A sum of squares for the transverse-field Ising model on two triangles that share a side

Each site has a spin ½ with Pauli matrices X, Y, Z, and a string is a product of these. Enclose the lowest eigenvalue E₀ of
  (a) H = −Z₁Z₂ − Z₁Z₃ − Z₂Z₃ − Z₂Z₄ − Z₃Z₄ − X₁ − X₂ − X₃ − X₄
  (b) H = Z₁Z₂ + Z₁Z₃ + Z₂Z₃ + Z₂Z₄ + Z₃Z₄ − 4X₁ − 4X₂ − 4X₃ − 4X₄
  (c) H = −3Z₁Z₂ − 3Z₁Z₃ + 3Z₂Z₃ − 3Z₂Z₄ − 3Z₃Z₄ − 3X₁ − X₂ − X₃ − 3X₄

Bounds are rounded outwards (lower ones down, upper ones up). Unless stated otherwise, percentages come from the rounded numbers as printed.

(a) Giving each term its own lowest eigenvalue, E₀ ≥ −9. The aim is to write the energy as a constant plus squares A†A, whose means cannot be negative. H is unchanged by the site permutations (1 4) and (2 3). Average the ground state over the group that these generate, and write ≃ between operators that then have equal means. Then H ≃ −4Z₁Z₂ − Z₂Z₃ − 2X₁ − 2X₂. In A†A, two strings with real coefficients leave a cross term only if they commute, and a relative factor i reverses that. Take
  A₁ = 4Z₁Z₂ − 4Z₁Z₃ − 8Z₂Z₃ + 4Z₃Z₄ + 3X₄ + 6iZ₂Y₃ + 6iZ₂Y₄ − 6iZ₃Y₄ + 2Z₁Z₄
    A₁†A₁ = 233 − 104Z₂Z₃ − 48Z₁Z₃ + 48Z₁Z₂X₄ − 84Z₂Z₄ + 64Z₁Z₂ − 32Z₁Z₄ − 48Z₁Z₃X₄ − 48Z₁Z₂X₃ + 20Z₃Z₄ − 96X₃ + 48Z₂X₃Z₄ − 48X₄ + 72Y₃Y₄ ≃ 233 − 104Z₂Z₃ − 48Z₁Z₂ − 32Z₁Z₄ − 96X₂ − 48X₁ + 72Y₁Y₂
  A₂ = 8Z₁ − 8Z₃ + Z₄ − 4iY₁ + 3iY₃
    A₂†A₂ = 154 − 128Z₁Z₃ + 16Z₁Z₄ − 64X₁ − 16Z₃Z₄ − 48X₃ − 24Y₁Y₃ ≃ 154 − 144Z₁Z₂ + 16Z₁Z₄ − 64X₁ − 48X₂ − 24Y₁Y₂
Let W = A₁†A₁ + 3A₂†A₂, and compare it with the energy term by term:
operator | coefficient in W | in 120H
Z₁Z₂ | −48 + 3·(−144) = −480 | −480
Z₂Z₃ | −104 | −120
X₁ | −48 + 3·(−64) = −240 | −240
X₂ | −96 + 3·(−48) = −240 | −240
Z₁Z₄ | −32 + 3·16 = 16 | 0
Y₁Y₂ | 72 + 3·(−24) = 0 | 0
1 | 233 + 3·154 = 695 | 0
So 120H ≃ W − 695 − 16Z₂Z₃ − 16Z₁Z₄. As ⟨W⟩ ≥ 0 and no string's mean exceeds 1 in size, E₀ ≥ (−695 − 16 − 16)/120 = −727/120 ≥ −6.0584.

For an upper bound, take these blocks side by side (unnormalized, with Z = 1 on ↑):
  4|↑⟩ + |↓⟩ on site 1, with ⟨X₁⟩ = 8/17, ⟨Z₁⟩ = 15/17
  5|↑⟩ + |↓⟩ on site 2, with ⟨X₂⟩ = 5/13, ⟨Z₂⟩ = 12/13
  5|↑⟩ + |↓⟩ on site 3, with ⟨X₃⟩ = 5/13, ⟨Z₃⟩ = 12/13
  4|↑⟩ + |↓⟩ on site 4, with ⟨X₄⟩ = 8/17, ⟨Z₄⟩ = 15/17
A term's mean is the product of its parts' means in the blocks. This gives ⟨H⟩ = −(15/17)·(12/13) − (15/17)·(12/13) − (12/13)·(12/13) − (12/13)·(15/17) − (12/13)·(15/17) − 8/17 − 5/13 − 5/13 − 8/17 ≤ −5.8203.

Hence −6.0584 ≤ E₀ ≤ −5.8203, a gap of 4.1% of the trial energy's depth below the spectrum's mean (at 0). Numerically (uncertified) E₀ ≈ −5.9547, so the upper bound has 56% of the slack. Of the unrounded lower bound's slack in the ground state, in shares rounded to add up, the squares in turn hold 27%, 11%, and the leftover terms 62%.

(b) Term by term, E₀ ≥ −21. Average as before. Then H ≃ 4Z₁Z₂ + Z₂Z₃ − 8X₁ − 8X₂. Take
  A₁ = 8 − 8X₁ + iY₁Z₂ + iY₁Z₃
    A₁†A₁ = 130 − 128X₁ + 16Z₁Z₂ + 16Z₁Z₃ + 2Z₂Z₃ ≃ 130 − 128X₁ + 32Z₁Z₂ + 2Z₂Z₃
  A₂ = 2Z₁ + Z₂ + 7Z₃ − 7iY₃
    A₂†A₂ = 103 + 4Z₁Z₂ + 28Z₁Z₃ + 14Z₂Z₃ − 98X₃ ≃ 103 + 32Z₁Z₂ + 14Z₂Z₃ − 98X₂
Let W = A₁†A₁ + A₂†A₂:
operator | in W | in 16H
Z₁Z₂ | 32 + 32 = 64 | 64
Z₂Z₃ | 2 + 14 = 16 | 16
X₁ | −128 | −128
X₂ | −98 | −128
1 | 130 + 103 = 233 | 0
So 16H ≃ W − 233 − 30X₂. Thus E₀ ≥ (−233 − 30)/16 = −263/16 = −16.4375.

For an upper bound, take these blocks side by side:
  3|↑↑↑⟩ + 4|↑↑↓⟩ + 4|↑↓↑⟩ + 4|↑↓↓⟩ + 4|↓↑↑⟩ + 4|↓↑↓⟩ + 4|↓↓↑⟩ + 3|↓↓↓⟩ on sites 1, 2 and 3, with ⟨X₁⟩ = ⟨X₂⟩ = ⟨X₃⟩ = 56/57, ⟨Z₂⟩ = ⟨Z₃⟩ = 0, ⟨Z₁Z₂⟩ = ⟨Z₁Z₃⟩ = ⟨Z₂Z₃⟩ = −7/57
  |↑⟩ + |↓⟩ on site 4, with ⟨X₄⟩ = 1, ⟨Z₄⟩ = 0
This gives ⟨H⟩ = −7/57 − 7/57 − 7/57 − 4·(56/57) − 4·(56/57) − 4·(56/57) − 4 = −307/19 ≤ −16.1578.

Hence −16.4375 ≤ E₀ ≤ −16.1578, a gap of 1.7% of the trial energy's depth below the spectrum's mean (at 0). Numerically E₀ ≈ −16.2728, so the lower bound has 59% of the slack. The squares hold 2%, 79%, and the leftover terms 19%.

(c) Term by term, E₀ ≥ −23. Average as before. Then H ≃ −12Z₁Z₂ + 3Z₂Z₃ − 6X₁ − 2X₂. Take
  A₁ = 2 − 3X₂ − iY₁Z₂ − 2iY₂Z₄
    A₁†A₁ = 18 − 12X₂ + 6Y₁Y₂ − 12Z₂Z₄ ≃ 18 − 12X₂ + 6Y₁Y₂ − 12Z₁Z₂
  A₂ = 9 − 6Z₁Z₂ − 3Z₁Z₃ + Z₂Z₃ − 6X₁ + iZ₁Y₂ − iY₁Z₃
    A₂†A₂ = 165 − 114Z₁Z₂ − 78Z₁Z₃ + 54Z₂Z₃ − 102X₁ − 12X₂ + 2Z₁X₂Z₃ − 12Y₁Y₂ ≃ 165 − 192Z₁Z₂ + 54Z₂Z₃ − 102X₁ − 12X₂ + 2Z₁Z₂X₃ − 12Y₁Y₂
Let W = 2A₁†A₁ + A₂†A₂:
operator | in W | in 18H
Z₁Z₂ | 2·(−12) − 192 = −216 | −216
Z₂Z₃ | 54 | 54
X₁ | −102 | −108
X₂ | 2·(−12) − 12 = −36 | −36
Y₁Y₂ | 2·6 − 12 = 0 | 0
Z₁Z₂X₃ | 2 | 0
1 | 2·18 + 165 = 201 | 0
So 18H ≃ W − 201 − 6X₁ − 2Z₁Z₂X₃. Thus E₀ ≥ (−201 − 6 − 2)/18 = −209/18 ≥ −11.6112.

For an upper bound, take these blocks side by side:
  |↑⟩ + 4|↓⟩ on site 1, with ⟨X₁⟩ = 8/17, ⟨Z₁⟩ = −15/17
  |↑↓↑⟩ + 2|↑↓↓⟩ + |↓↑↑⟩ + 2|↓↑↓⟩ + 2|↓↓↑⟩ + 7|↓↓↓⟩ on sites 2, 3 and 4, with ⟨X₂⟩ = ⟨X₃⟩ = 32/63, ⟨Z₂⟩ = ⟨Z₃⟩ = −53/63, ⟨X₄⟩ = 4/7, ⟨Z₂Z₃⟩ = 43/63, ⟨Z₂Z₄⟩ = ⟨Z₃Z₄⟩ = 5/7
This gives ⟨H⟩ = −3·(−15/17)·(−53/63) − 3·(−15/17)·(−53/63) + 3·(43/63) − 3·(5/7) − 3·(5/7) − 3·(8/17) − 32/63 − 32/63 − 3·(4/7) ≤ −10.8338.

Hence −11.6112 ≤ E₀ ≤ −10.8338, a gap of 7.2% of the trial energy's depth below the spectrum's mean (at 0). Numerically E₀ ≈ −11.3671, so the upper bound has 69% of the slack. The squares hold 5%, 21%, and the leftover terms 74%.